Relaxation rate of a birth–death process with inflow

A count n = 0, 1, 2, … rises by one at rate b(n) = 1 (inflow) and falls by one at rate d(n) = 2 min(n, 2) + 0.25 max(n − 2, 0) (service + impatience). Bound the generator's gap Δ, with no cut-off on n.

Bounds are rounded outwards (lower ones down, upper ones up), and the constant B in Hardy's inequality is rounded up. Percentages come from the printed bounds.

For any observable f, the differences f(n+1) − f(n) decay under a tridiagonal matrix whose row n is −d(n), a(n) = b(n) + d(n+1), −b(n+1). Constants drop out, so its lowest level is Δ. A positive trial vector with successive ratios v(n) gives Chen's Barta-type bound Δ ≥ inf κ(n), κ = a(n) − d(n)/v(n−1) − b(n+1)v(n).
With v = 1, κ = 0.25 for n ≥ 2, and runs 2, 2, 0.25, 0.25, 0.25, 0.25, …. Its least value is at n = 2, so Δ ≥ 1/4.
With v = 7/4, κ = (3n + 28)/28 for n ≥ 2, and runs 1.25, 59/28, 17/14, 37/28, 10/7, 43/28, …. Its least value is at n = 2, so Δ ≥ 17/14.

From π(n+1)/π(n) = b(n)/d(n+1), the equilibrium π runs 0.601, 0.301, 0.075, 0.018, 0.0039, …, with median 0. Hardy's inequality gives Δ ≥ 1/(4B), where B is the largest product of a tail's probability and the resistance Σ1/(πb) between it and the median. From the unrounded π, the largest is 0.399 × 1.66 for n ≥ 1. So Δ ≥ 1/(4 × 0.663) ≥ 0.377.

To force κ ≥ x, take p(n) = b(n+1)v(n) from the pivots p(n) = a(n) − x − b(n)d(n)/p(n−1):
n | b | d | a | p at x = 1.51, rounded down | at 1.52, up
0 | 1 | 0 | 3 | 1.49 | 1.48
1 | 1 | 2 | 5 | 2.147 | 2.129
2 | 1 | 4 | 5.25 | 1.876 | 1.852
3 | 1 | 4.25 | 5.5 | 1.724 | 1.686
4 | 1 | 4.5 | 5.75 | 1.629 | 1.561
5 | 1 | 4.75 | 6 | 1.574 | 1.438
6 | 1 | 5 | 6.25 | 1.563 | 1.253
7 | 1 | 5.25 | 6.5 | 1.631 | 0.7901
8 | 1 | 5.5 | 6.75 | – | −1.731
As p(7) ≥ (3/2)b(8), continue with v = 3/2. Then κ(8 + j) − 1.51 ≥ (25j + 22)/300 ≥ 0, so Δ ≥ 1.51. The pivot −1.731 shows that a finite block has a level at or below 1.52, so Δ ≤ 1.52.

The same two tests, with x optimized:
pivots kept | tail v | Δ ≥ | Δ ≤ | width over the best upper bound | seconds
2 | 2 | 1.24 | 2.27 | 68% | 0.02
4 | 15/8 | 1.472 | 1.74 | 18% | 0.03
6 | 8/5 | 1.5087 | 1.570 | 4.1% | 0.02
8 | 3/2 | 1.51245 | 1.525 | 0.83% | 0.03
10 | 7/5 | 1.51329 | 1.5148 | 0.10% | 0.02
12 | 4/3 | 1.51334 | 1.51348 | 0.0093% | 0.03
14 | 9/7 | 1.51334 | 1.51336 | 0.0013% | 0.02

So 1.51334 ≤ Δ ≤ 1.51336, a width of 0.0013% of the upper bound. Hardy reaches 25% of that bound, and v = 7/4 reaches 80%. The test function n has ⟨b⟩/Var n ≈ 1.00/0.576, about 1.15 times that bound (uncertified).